Rydberg blockade on a 10-site patch of the kagome lattice, at detuning Δ = 6

10 atoms sit on a triangular grid of spacing 1 (dots are empty):
 1   2   3   4
   5   .   6
 7   8   9  10
A radius of 1.9 blockades 22 pairs: 1–2, 1–5, 1–7, 2–3, 2–5, 2–6, 2–8, 3–4, 3–5, 3–6, 3–9, 4–6, 4–10, 5–7, 5–8, 5–9, 6–8, 6–9, 6–10, 7–8, 8–9, 9–10. No such pair may be doubly excited. In units of half the Rabi frequency, H = −Σ σˣᵢ − Δk on the allowed configurations, where k counts excited atoms and Δ = 6. Bound the lowest energy E₀.

Bounds, including those on Hψ/ψ, ⟨k⟩ and the cliques' levels, are rounded outwards (lower ones down, upper ones up) unless marked ≈. Widths come from the printed bounds.

Keeping the blockade only inside the cliques {1,2,5}, {3,9}, {4,6,10}, {7,8} enlarges the space, which can only lower the energy. Each clique is then a superatom whose drive grows as √size, with lowest level −(6 + √(36 + 4×3))/2 > −6.465 and −(6 + √(36 + 4×2))/2 > −6.317, so E₀ ≥ −2×6.465 − 2×6.317 = −25.564.

Off-diagonal elements are ≤ 0, so E₀ ≥ min Hψ/ψ for any ψ > 0 (Barta). The N(k) configurations with k excitations leave at most F(k) atoms free to be excited. Take ψ = 2.5ᵏ. Then Hψ/ψ (last column) is lowest for an excited set that leaves the most free:
k | N | such a set | its free atoms | F | −k/2.5 − 6k − 2.5F ≥
0 | 1 | {} | {1…10} | 10 | −25
1 | 10 | {1} | {3,4,6,8,9,10} | 6 | −21.4
2 | 23 | {1,8} | {3,4,10} | 3 | −20.3
3 | 12 | {1,3,8} | {10} | 1 | −21.7
4 | 2 | {1,3,8,10} | {} | 0 | −25.6
So this ψ gives E₀ ≥ −25.60. From above, ψ = 9ᵏ weights the rows by N×81ᵏ, mostly k = 3 (6.9%) and k = 4 (93.0%). The unrounded weights give ⟨k⟩ ≥ 3.92786, so E₀ ≤ −(6 + 2/9)⟨k⟩ ≤ −24.44.

Now let ψ be any function of k. Barta gives E₀ ≥ −24.68 if every ratio r(k) = ψ(k+1)/ψ(k) has F(k)r(k) ≤ 24.68 − 6k − k/r(k−1). Rounding each down:
  r(0) = 24.68/10 → 2.468
  r(1) = (24.68 − 6 − 1/2.468)/6 → 3.045
  r(2) = (24.68 − 12 − 2/3.045)/3 → 4.007
  r(3) = (24.68 − 18 − 3/4.007)/1 → 5.931
and finally 24.68 − 24 − 4/5.931 ≈ 0.0056 ≥ 0. This is a tridiagonal eigenproblem with squared off-diagonals (k+1)F(k) = 10, 12, 9, 4. Rayleigh's upper bound replaces F(k) by its mean (k+1)N(k+1)/N(k), giving 10, 2²×23/10 ≈ 9.20, 3²×12/23 ≈ 4.70, 4²×2/12 ≈ 2.67.

Or each excited atom brings its own factor:
atoms | neighbours | factor | true occupation ≈
1, 4, 7, 10 | 1: {2,5,7} | 3.12 | 0.49
2, 3, 8, 9 | 2: {1,3,5,6,8} | 3.12 | 0.49
5, 6 | 5: {1,2,3,7,8,9} | 0.15 | <0.0001
Of the 48 configurations, none is worse than the first of these three:
  {5,6} excited, none free: −12 − 2/0.15 ≥ −25.334
  {2,4,7,9} excited, none free: −24 − 4/3.12 ≥ −25.283
  none excited, all free: −8×3.12 − 2×0.15 ≥ −25.260
So E₀ ≥ −25.334, against −25.60 with one factor.

Barta's and Rayleigh's bounds, each optimized separately, with parameters counted after symmetry and widths relative to the 0.6493 that driving provably gains below −24:
  ψ(k), from the two tridiagonal eigenvalues (4 parameters): [−24.6750, −24.4409], 36%
  a factor per excited atom (3 parameters): [−25.2811, −24.4945], 121%
  × a function of k (6 parameters): [−24.6744, −24.4959], 27%
  × a factor per free atom (9 parameters): [−24.6542, −24.6439], 1.6%
  × pair factors at distance 2 in the blockade graph (13 parameters): [−24.6499, −24.6458], 0.63%
  eigenvector (all 48 configurations): [−24.6494, −24.6493]

With 13 parameters, the ψ found by minimizing ⟨H⟩ has min Hψ/ψ ≈ −52.82, while Barta's best ψ has ⟨H⟩ ≈ −24.6423.

Eigenvectors also give E₀ ≥ −23.6762 at Δ = 5.75 and −25.6247 at 6.25. By concavity in Δ, the ground state's ⟨k⟩ lies between 4(24.6493 − 23.6762) = 3.8924 and 4(25.6247 − 24.6493) = 3.9016. So a measurement finds one of the 2 maximum independent sets with probability ≥ ⟨k⟩ − 3 ≥ 0.8924 (numerically 0.90).